The third electron miniband of an InGaAs-based superlattice with four layers in 14 nm

At zero in-plane momentum, an electron's envelope u(z) has H = −(d/dz) p (d/dz) + V, with p = (38.1/m) meV nm² for a relative mass m. These model layers repeat without end:

layer | material | d (nm) | V (meV) | m
1 | In0.52Al0.48As | 2.5 | 520 | 0.075
2 | In0.53Ga0.47As | 5 | 0 | 0.043
3 | In0.52Al0.48As | 1.5 | 520 | 0.075
4 | InP | 5 | 240 | 0.08

Enclose miniband 3 for all Bloch vectors, in meV.

All bounds are rounded outwards (lower ones down, upper ones up). Widths, gaps and percentages come from the printed bounds.

A free (Neumann) cut lets u jump, so it can only lower the levels. A hard (Dirichlet) one forces u = 0, and can only raise them. Neither leaves any dependence on the Bloch vector. Cutting all four interfaces leaves boxes with levels V + p(jπ/d)², from j = 0 if free and j = 1 if hard. Here p ≈ 508.00, 886.05, 508.00, 476.25 and pπ²/d² ≈ 802.20, 349.80, 2228.3, 188.02. Rounded outwards, the free levels start 0, 240, 349, 428 and the hard ones 350, 429, 993, 1323.

Cutting through the middles of layers 1 and 3 leaves two wells.

between layers | lowest free levels ≥ | lowest hard levels ≤
1 and 3 | 97.6, 420.1, 924.8 | 155.6, 649.2, 1506.4
3 and 1 | 295.9, 466.7 | 348.8, 669.0

Sorted, these put miniband 3 in [420.1, 649.2] and miniband 4 above 466.7, which doesn't separate them.

Each level is certified by a count. A layer's solution with end values u and w gives ⟨H − E⟩ = a(u² + w²) − 2buw, where q = √(|E − V|/p), a = pq cot qd and b = pq/sin qd (hyperbolic if E < V). Adding these forms gives an exact Schur complement, a cyclic matrix in which neighbouring interfaces couple by −b (the last by +b if u is antiperiodic). So the levels below E number Σ ⌊qd/π⌋, over layers with E > V, plus that matrix's negative pivots (Wittrick–Williams).

By Floquet theory the bottom of miniband 3 is the third periodic level. At E = 440.7, with p and q unrounded in the later columns:

layer | E − V | q | qd | a | b
1 | −79.3 | 0.3951 | 0.988 | 265.35 | 173.57
2 | 440.7 | 0.7053 | 3.526 | 1543.59 | −1665.28
3 | −79.3 | 0.3951 | 0.593 | 377.42 | 319.62
4 | 200.7 | 0.6492 | 3.246 | 2955.14 | −2971.26

From the interface before layer 1, the diagonal is 3220.49, 1808.94, 1921.01, 3332.56 and the corner entry 2971.26. These rounded entries have pivots 3220, 1800, 380, 1.1, of the same signs as the exact ones, so the count is 2 + 0 = 2 and the bottom is above 440.7.

The top of miniband 3 is the third antiperiodic level. At E = 502.8:

layer | E − V | q | qd | a | b
1 | −17.2 | 0.1840 | 0.460 | 217.34 | 196.21
2 | 502.8 | 0.7533 | 3.767 | 925.28 | −1140.90
3 | −17.2 | 0.1840 | 0.276 | 347.22 | 334.40
4 | 262.8 | 0.7428 | 3.714 | 548.79 | −652.94

From the interface before layer 1, the diagonal is 766.13, 1142.62, 1272.50, 896.01 and the corner entry −652.94. These rounded entries have pivots 766, 1092, 80.9, −1.5, of the same signs as the exact ones, so the count is 2 + 1 = 3 and the top is below 502.8.

Bisecting on the same count gives the levels for each choice of cut:

cut at | bottom ≥ | top ≤ | excess over the last row's width | time
every interface | 349 | 993 | 940% | –
every barrier | 420.1 | 649.2 | 270% | 0.3 s
middle of layer 1 only | 439.3 | 511.6 | 17% | 50 ms on average
middle of layer 2 only | 329 | 505 | 184% | –
middle of layer 3 only | 436 | 545 | 76% | –
middle of layer 4 only | 327 | 551 | 262% | –
no cut | 440.79 | 502.74 | – | 50 ms

The free cut in layer 3 loses about 4.8 at the bottom. Adding γu² just after it and subtracting γu² just before it changes nothing in the uncut crystal, but makes the bound 439.62 at γ = −36, 440.79 at γ = −73 and 434.94 at γ = −150 meV nm. These γ are chosen from the uncut crystal's edge state, as about half, once and twice its p(du/dz)/u ≈ −72.6 there.

With no cut, the bottom is also at most 440.80 and the top at least 502.73, so the width lies in [61.93, 61.95]. Miniband 2 ends in [327.72, 327.73], so the gap below lies in [113.06, 113.08]. Miniband 4 starts in [560.07, 560.08], so the gap above lies in [57.33, 57.35].